Temple and Schur bounds for Mn₄ as an open chain of 4

Sites 1, 4 are Mn⁴⁺ (s = 3/2); sites 2, 3 are Mn³⁺ (s = 2). H = Σ J Sᵢ·Sⱼ over 3 bonds (model values, cm⁻¹):
J = 20 on 3–4
J = 15 on 1–2
J = 14 on 2–3
Bound E(S), the lowest energy of total spin S, and find the ground state's spin.

Bounds are rounded outwards (lower ones down, upper ones up), and the squared elements w and the terms of Schur's sum are rounded up. Errors and differences come from the printed numbers.

With S(…) summing spins, H is H₀ = 20 S₃·S₄ + 14 S(1,3,4)·S₂ plus V = S₁·S₂ − 14 S₂·S₄. If S(3,4) and S(1,3,4) have spins a and b, H₀ has Kambe's levels ε = 10 a(a+1) − 7 b(b+1) + 7 S(S+1) − 139.5. Piece by piece,
  S₁·S₂ ≥ −(3/2)×(2 + 1) = −4.5
  −14 S₂·S₄ ≥ −14×2×(3/2) = −42
So V ≥ −4.5 − 42 = −46.5.

By Weyl, a sector's nth level is at least its nth ε − 46.5; ρ is this bound for n = 2. Its first Kambe state has ⟨H⟩ = η ≥ E, where each bond of V adds J × projection factors × the dot product of the groups it joins. V's squared elements w to other states follow from 6j symbols, and only nonzero ones are listed. Temple gives E ≥ η − Σw/(ρ − η) if η < ρ. The Schur complement gives E ≥ L if L < ρ and Σ w/(ε − 46.5 − L) ≤ η − L.

S = 0, 4 multiplets: (a, b) = (1/2, 2) at ε = −174, (3/2, 2) at −144, (5/2, 2) at −94, (7/2, 2) at −24.
  η = −174 + 1×(3/4)×(−6) − 14×(−1/4)×(−6) = −199.5, and ρ = −190.5.
  To (3/2, 2) at −144: w = 14²×9/2 = 882
  Temple: E ≥ −199.5 − 882/9 ≥ −297.5, worse than Weyl's −220.5.
  Schur: L = −225.1 works, as 882/34.6 ≤ 25.5 ≤ 25.6. Weyl's −220.5 is better.

S = 1, 10 multiplets: (a, b) = (3/2, 3) at ε = −172, (1/2, 2) at −160, (1/2, 1) at −132, (3/2, 2) at −130, …
  η = −172 + 1×(1/2)×(−8) − 14×(1/10)×(−8) = −164.8, and ρ = −206.5.
  To (1/2, 2) at −160: w = 14²×7/5 = 274.4
  To (3/2, 2) at −130: w = (5×1 + 14)²×7/250 = 10.108
  To (5/2, 3) at −122: w = 14²×112/75 < 292.7
  To (5/2, 2) at −80: w = 14²×7/375 < 3.659
  Temple fails, as η ≥ ρ.
  Schur: L = −213.2 works, as 274.4/6.7 + 10.108/36.7 + 292.7/44.7 + 3.659/86.7 ≤ 40.96 + 0.28 + 6.55 + 0.05 = 47.84 ≤ 48.4.

S = 2, 13 multiplets: (a, b) = (5/2, 4) at ε = −150, (3/2, 3) at −144, (1/2, 2) at −132, (1/2, 1) at −104, …
  η = −150 + 1×(3/8)×(−10) − 14×(13/56)×(−10) = −121.25, and ρ = −190.5.
  To (3/2, 3) at −144: w = 14²×9/5 = 352.8
  To (5/2, 3) at −94: w = (35×1 + 13×14)²×27/27440 < 46.34
  To (7/2, 4) at −80: w = 14²×45/98 = 90
  To (7/2, 3) at −24: w = 14²×3/686 < 0.8572
  Temple fails, as η ≥ ρ.
  Schur: L = −195.5 works, as 352.8/5 + 46.34/55 + 90/69 + 0.8572/125 ≤ 70.56 + 0.85 + 1.31 + 0.01 = 72.73 ≤ 74.25.

Diagonalization certifies −212.1707 ≤ E(0) ≤ −212.1706. Errors from that upper end, relative to η − E ≈ −199.5 + 212.1706 = 12.6706, with Schur and Ritz keeping the lowest Kambe states exactly:
  Weyl: ≥ −220.5 (66%)
  Temple: ≥ −297.5 (673%)
  1 state: ≥ −225.1 (102%), ≤ −199.5 (100%)
  2 states: ≥ −212.82 (5.1%), ≤ −211.58 (4.7%)
  3 states: ≥ −212.1731 (0.020%), ≤ −212.1673 (0.026%)
Second-order perturbation theory, −199.5 − 882/30 ≈ −228.9, is too low by 132% of η − E.

For other spins Weyl gives E(3) ≥ −154.5 from (5/2, 4), E(4) ≥ −98.5 from (5/2, 4), E(5) ≥ −28.5 from (5/2, 4), and no less for the rest. That leaves S = 0 and 1 open. With every sector diagonalized, E(0) ≤ −212.1706 and any other spin has E ≥ −200.94, so 0 is lowest, by at least 11.2306 cm⁻¹.